Exactly solvable pieces for the SU(3) Heisenberg model on the pendant-spin maple-leaf lattice, J = (1, 1, 1, 1)

SU(3) spins, each with three colours, sit on the infinite maple-leaf lattice with one extra site hanging from every site. Its 2D cell has twelve sites (A1 to A6, B1 to B6), and A6(0,−1) is A6 shifted by (0,−1) cells. Each cell's 21 bonds form four symmetry classes:
class 1, J₁ = 1: A1–A2, A1–A5, A2–A5, A3–A4, A3–A6, A4–A6 (making triangles)
class 2, J₂ = 1: A1–A6(0,−1), A2–A3, A4–A5(−1,0) (making dimers)
class 3, J₃ = 1: A1–A3(0,−1), A1–A4(1,0), A2–A4, A2–A6(0,−1), A3–A5, A5–A6(1,0) (making hexagons)
class 4, J₄ = 1: A1–B1, A2–B4, A3–B5, A4–B3, A5–B6, A6–B2 (to the pendant sites, making dimers)
H = Σ J Pᵢⱼ counts each bond once, and Pᵢⱼ swaps two sites' colours. Bound the ground-state energy per site, e.

Decimal bounds are rounded outwards (lower ones down, upper ones up). Gaps and percentages come from the printed numbers.

Let pₖ be the mean of ⟨P⟩ over class k. The classes have 1/2, 1/4, 1/2 and 1/2 bonds per site, so e = (1/2)p₁ + (1/4)p₂ + (1/2)p₃ + (1/2)p₄. An operator inequality on a small piece, averaged over its symmetry copies, constrains p₁, p₂, p₃ and p₄ in any state. Minimizing e under such constraints gives a lower bound. A piece's sites are numbered as listed. The sum C of all swaps within a set equals Σ (column − row) over the boxes of its Young diagram, which has at most three rows, and subsets' diagrams combine by the Littlewood–Richardson rule. Diagrams are given by row lengths, in the order of the C terms.

Single bonds allow −1 ≤ p₁, p₂, p₃, p₄ ≤ 1, so e ≥ −7/4, with the optimum p = (−1, −1, −1, −1).

Stars.
(a) On the six-arm star {A1, A2, A5, B1, A3(0,−1), A4(1,0), A6(0,−1)}, P₁₂+P₁₃+P₁₄+P₁₅+P₁₆+P₁₇ = C(1…7) − C(2…7) has minimum −2, at [3,3,1] [3,3] (C = 1, 3), [4,2,1] [4,2] (C = 3, 5) and [5,1,1] [5,1] (C = 7, 9), and next −1. Its bonds 1–2, 1–3 (class 1), 1–7 (class 2), 1–5, 1–6 (class 3) and 1–4 (class 4) give 2p₁ + p₂ + 2p₃ + p₄ ≥ −2, which the last optimum's −6 violates.
By p₄ ≥ −1 and (a), e = (1/4)p₄ + (1/4)(2p₁ + p₂ + 2p₃ + p₄) ≥ −1/4 − 1/2 = −3/4, now at p = (0, 0, −1/2, −1).

Simplices gain nothing, as p = (0, 0, −1/2, −1) still satisfies both inequalities kept for these pieces: p₁ + p₂ + p₃ ≥ −3, from equal weights on the triangle {A1, A2, A6(0,−1)}; and 3p₁ ≥ −3, from equal weights on the triangle {A1, A2, A5}.

Complete multipartite pieces.
(b) On the square {A1, A2, A5, A6(0,−1)} (opposite corners first), P₁₃+P₁₄+P₂₃+P₂₄ = C(1…4) − C(3,4) − C(1,2) has minimum −2, at [2,1,1] [2] [1,1] (C = −2, 1, −1) and [2,2] [2] [2] (C = 0, 1, 1), up to swapping like groups of sites, and next 0, for example at [2,1,1] [1,1] [1,1] (C = −2, −1, −1). Its bonds 1–3, 2–3 (class 1), 1–4 (class 2) and 2–4 (class 3) give 2p₁ + p₂ + p₃ ≥ −2, which the last optimum's −1/2 satisfies.
They gain nothing, as p = (0, 0, −1/2, −1) still satisfies both inequalities kept for these pieces. The other is 2p₁ + 2p₃ ≥ −2, from equal weights on the square {A1, A6(1,0), A5, A4(1,0)} (opposite corners first).

Pieces with weighted inner bonds.
(c) On the triangle {A1, A3(0,−1), A6(0,−1)}, 2(P₁₂+P₁₃) − P₂₃ = 2C(1…3) − 3C(2,3) has minimum −3, at [1³] [1,1] (C = −3, −1) and [2,1] [2] (C = 0, 1), and next 3, for example at [2,1] [1,1] (C = 0, −1). Its bonds 2–3 (class 1), 1–3 (class 2) and 1–2 (class 3), counted with their weights, give −p₁ + 2p₂ + 2p₃ ≥ −3, which the last optimum's −1 satisfies.
They gain nothing, as p = (0, 0, −1/2, −1) still satisfies all 81 inequalities kept for these pieces. The others aren't listed here.

Trial states give upper bounds.
A group of n sites, antisymmetrized in n colours, has P = −1 inside. Between groups of n and m sites with s colours in common, ⟨P⟩ = s/(nm).
Colour {A1, A2, A6(0,−1)} with 1,2,3, {A3, A5, B5} with 1,2,3, {A4, B3} with 1,2, {B1} with 1, {B2} with 1, {B4} with 1 and {B6} with 1, and repeat in every cell. Then p₁ = (−1 + 5 × 1/3)/6 = 1/9, p₂ = (−1 + 2 × 1/3)/3 = −1/9, p₃ = (2 × (−1) + 4 × 1/3)/6 = −1/9 and p₄ = (2 × (−1) + 4 × 1/3)/6 = −1/9, so e ≤ −1/12 < −0.0833.
Random colours have e = 7/12, and the trial state gains 2/3 on that.

Each row keeps the pieces above it, except in the last column. Gaps run from the exact fractions above to the −1/12 of the trial state, relative to that gain.
pieces added | inequalities kept for these pieces (the strongest for each left side) | e ≥ | gap | e ≥ from these and single bonds
single bonds | 8 | −1.7500 | 250% | −1.7500
stars | 28 | −0.7500 | 100% | −0.7500
simplices | 2 | −0.7500 | 100% | −1.7500
complete multipartite pieces | 2 | −0.7500 | 100% | −1.2500
pieces with weighted inner bonds | 81 | −0.7500 | 100% | −1.0358
The last column also rests on:
  3p₁ + p₂ + 2p₃ + p₄ ≥ −3, from weights 1 (1–2, 1–3, 1–4, 1–5, 1–6, 4–5, 4–6) on the 6-site piece {A1, B1, A3(0,−1), A5, A2, A4(1,0)}
  for complete multipartite pieces, e = (1/4)p₃ + (1/2)p₄ + (1/4)(2p₁ + p₂ + p₃) ≥ −1/4 − 1/2 − 1/2 = −5/4
  for pieces with weighted inner bonds, e = (1/14)p₃ + (9/28)p₄ + (1/28)(−p₁ + 2p₂ + 2p₃) + (5/28)(3p₁ + p₂ + 2p₃ + p₄) ≥ −1/14 − 9/28 − 3/28 − 15/28 = −29/28
Of the inequalities kept in all rows together, 106 aren't printed above, as no bound in the table needs them.

So −0.7500 ≤ e ≤ −0.0833. The trial state leaves slack 8/9 in p₄ ≥ −1 and 16/9 in (a). Multiplied by 1/4 and 1/4, that is 33% and 67% of the gap of 2/3.

With unweighted pieces alone, the bound depends on the number of colours as follows:
colours | inequalities that decide | e ≥
2 | 2p₃ + p₄ ≥ −1 (three-arm star); 2p₁ + p₂ + p₄ ≥ −1 (four-arm star) | −1/2
3 | p₄ ≥ −1 (bond); 2p₁ + p₂ + 2p₃ + p₄ ≥ −2 (six-arm star) | −3/4
4 | p₄ ≥ −1 (bond); 2p₁ + p₂ + 2p₃ + p₄ ≥ −3 (six-arm star) | −1
5 | p₄ ≥ −1 (bond); 2p₁ + p₂ + 2p₃ + p₄ ≥ −4 (six-arm star) | −5/4
6 | p₄ ≥ −1 (bond); 2p₁ + p₂ + 2p₃ + p₄ ≥ −5 (six-arm star) | −3/2
8 | p₁ ≥ −1 (bond); p₂ ≥ −1 (bond); p₃ ≥ −1 (bond); p₄ ≥ −1 (bond) | −7/4